The saturation field of a spin-½ Heisenberg strip with two sites, three triangles and one square per cell

Each cell n ∈ ℤ has spins aₙ and bₙ of length ½ (ħ = 1), and

H = H₀ − h Sᶻ_total, with H₀ = Σₙ [aₙ·bₙ + bₙ·aₙ₊₁ + aₙ·aₙ₊₁ + aₙ·aₙ₊₂ + bₙ·bₙ₊₁].

Bracket h_sat, the least h at which the polarized state is a ground state.

Upper bounds are rounded up.

The polarized state has ⟨H₀⟩ = 1.25 per cell. A magnon (one spin lowered by a step) of momentum k costs an eigenvalue of h + T, where the Hermitian matrix T has

T_aa = −3 + cos k + cos 2k, T_bb = −2 + cos k, T_ab = 0.5 (1 + e^(−ik)).

With u = cos k, det(h + T) = h² + 2u²h + 2uh − 6h + 2u³ − 3u² − 6.5u + 7.5. This is h(h − 2) at k = 0 and (h − 3)² at k = π. Over all k, the largest root in h occurs at k ≈ 0.568π. Below it a magnon lowers the energy, so h_sat ≥ h₁ ≈ 4.309918.

For each spin let ν = ½ − Sᶻ and β = S⁺. Then, summing the quadratic form over sites, H = const + β†(h + T)β + V, with

V = Σₙ [ν(aₙ)ν(bₙ) + ν(bₙ)ν(aₙ₊₁) + ν(aₙ)ν(aₙ₊₁) + ν(aₙ)ν(aₙ₊₂) + ν(bₙ)ν(bₙ₊₁)].

Every part is nonnegative at h₁, so h_sat = h₁ exactly.

For comparison, H is the sum of the translates of

K = (1/2) (a₁·b₁ + a₂·b₂ + b₁·a₂ + b₂·a₃ + a₁·a₂ + a₂·a₃) + a₁·a₃ + b₁·b₂ − h[(1/3) (aᶻ₁ + aᶻ₂ + aᶻ₃) + (1/2) (bᶻ₁ + bᶻ₂)],

whose polarized state lies below all its states with 1, 2, 3 and 4 magnons beyond h ≈ 4.7182, 3.450, 2.460 and 1.116 respectively (no larger number needs more than the highest of these), so h_sat ≤ 4.719. Adding to K the best terms that cancel between translates gives 4.30992.

With coupling g on bₙ·bₙ₊₁, the cluster a₁…a₄ confirms each h₁ as h_sat to 0.00001:

g | h₁ | reached at
−1 | 4.2112 | k ≈ 0.570π
0.25 | 4.2556 | k ≈ 0.568π
0.5 | 4.2700 | k ≈ 0.567π
1.5 | 4.3757 | k ≈ 0.574π
2 | 5 | k = π
3 | 7 | k = π